Bose–Bose mixture on the zigzag chain at filling 1 + 1

Each site of the infinite zigzag chain (short bonds join i to i + 1, and long bonds i to i + 2) holds any number of bosons a and b, with n = n_a + n_b. A site has 2 short bonds and 2 long bonds.
H = −Σ_short K_ij − ¼ Σ_long K_ij + Σ u_i, with K_ij = a_i†a_j + b_i†b_j + h.c. and u = (5/2)n_a(n_a − 1) + (5/2)n_b(n_b − 1) + (5/4)n_a n_b.
Bound e, the lowest energy per site at mean density ⟨n_a⟩ = 1 and ⟨n_b⟩ = 1.

Bounds and percentage ranges are rounded outwards (lower ends down, upper ends up). Gaps and other percentages come from the printed numbers.

Anderson's bound writes H as a sum of overlapping cluster Hamiltonians h, each at least its lowest level. A chemical potential handles the density: replacing u by v = u − n shifts e by −2. Each h conserves N = Σ n, so small N can be diagonalized (levels at or near the minimum are rounded down, to certified floors). For the tail of large N, h is bounded by a sum of one-site floors, since ±K_ij ≤ n_i + n_j, and minimizing over the composition gives u ≥ (25/16)n² − (5/2)n.
A short bond has h = −K₁₂ + 0.4(v₁ + v₂). On |ab, ab⟩, |a², b²⟩, |ab², a⟩, |a²b, b⟩, |a²b², 0⟩ (symmetrized) it is [−0.6, 0, −2, −2, 0; 0, 2.4, −√2, −√2, 0; −2, −√2, 1.4, 0, −√2; −2, −√2, 0, 1.4, −√2; 0, 0, −√2, −√2, 4.4]. For N = 0…6 the lowest levels, with their (N_a, N_b), are 0, −1.4 (1, 0), −2.566 (1, 1), −2.949 (2, 1), −3.0842 (2, 2), −2.216 (3, 2), −1.099 (3, 3). For whole n the floor is 0.625n² − 2.4n ≥ 2n − 7.6 on each end, so h ≥ 2N − 15.2, which is at least −1.2 from N = 7 on.
A long bond has 1/4 times the h of a short bond.
So e ≥ 2 − 3.0842 − 0.7711 ≥ −1.856.

Trial states bound e from above. The best Gutzwiller product of one-site states that was found has probabilities P(0), P(1), … ≈ 0.029, 0.245, 0.466, 0.219, 0.038, 0.003, <0.001, … with |⟨a⟩| = 0.89 and |⟨b⟩| = 0.89. From its unrounded amplitudes, on-site energy 3.3303 and hopping −3.9997 give e ≤ −0.669. Products of clusters of 2 sites, holding 1/2 of the short bonds, give −0.746. Matrix-product states of bond dimension 2, 4 and 8 give −0.804, −0.909 and −0.947.

In the table, a cluster's bonds first have equal weights within a class, each with its share of its ends. Then each u, n_a, n_b and bond gets its own weight. The chemical potential is optimized for every entry. Sectors up to the listed N are certified one by one, on symmetric states, which hold the lowest level by Perron–Frobenius. Gaps from the reweighted bounds to −0.947 are relative to T = 4.08, the size of the hopping energy in the matrix-product state.
clusters | sites | N ≤ | states in the largest sector | e ≥ (equal) | e ≥ (reweighted) | gap | seconds
bonds | 2, 2 | 18 | 50 | −1.856 | −1.856 | 22% | 1
pairs of adjacent bonds of one class | 3, 3 | 11 | 300 | −1.448 | −1.416 | 11% | 2
triangles | 3 | 11 | 300 | −1.420 | −1.416 | 11% | 1
two triangles on one bond | 4 | 14 | 7200 | −1.244 | −1.220 | 6.7% | 10

Once averaged over the lattice's symmetries, a state has the same ⟨n⟩, ⟨u⟩ and ⟨K⟩ throughout each class, and reweighting exploits that. The optimum of the equally weighted two triangles on one bond has these uncertified averages:
part | averages | its best share of the class's u or K
α: 2 sites of degree 2 | ⟨n⟩ = 2.00, ⟨u⟩ = 2.81 | 0.21
β: 2 sites of degree 3 | ⟨n⟩ = 2.00, ⟨u⟩ = 3.03 | 0.79
2 short bonds α–β | ⟨K⟩ = 3.41 | 0.50
2 long bonds α–β | ⟨K⟩ = 3.20 | 1.00
1 short bond β–β | ⟨K⟩ = 3.36 | 0.50
After reweighting, ⟨u⟩ = 2.98 on sites, ⟨K⟩ = 3.38 on short bonds and ⟨K⟩ = 3.29 on long bonds. Leaving the weights of n, of u or of the bonds unoptimized gives −1.236, −1.243 or −1.234. With all weights free, also making equivalent sites agree on every P(n) up to n = 5 adds nothing visible. At the reweighted optimum (−1.220) the 4-site cluster has N = 8, and P(n) ≈ 0.021, 0.226, 0.513, 0.212, 0.027, 0.001, <0.001, … on a site of degree 3, against 0.024, 0.235, 0.492, 0.216, 0.031, 0.002, <0.001, … in the matrix-product state. Thus −1.220 ≤ e ≤ −0.947, and the Gutzwiller bound is too high by 6.8% to 14% of T.

With the hopping scaled by s, using reweighted triangles:
s | e ≥ | Gutzwiller e ≤
1/4 | 1.067 | 1.251
1/2 | 0.485 | 1.034
3/4 | −0.390 | 0.278
5/4 | −2.517 | −1.704
3/2 | −3.659 | −2.791
2 | −6.013 | −5.054
As e is concave in s, the true hopping energy at s = 1 is at least (−6.013 + 0.947)/1 = −5.066 and at most (−0.947 − 0.485)/0.5 = −2.864.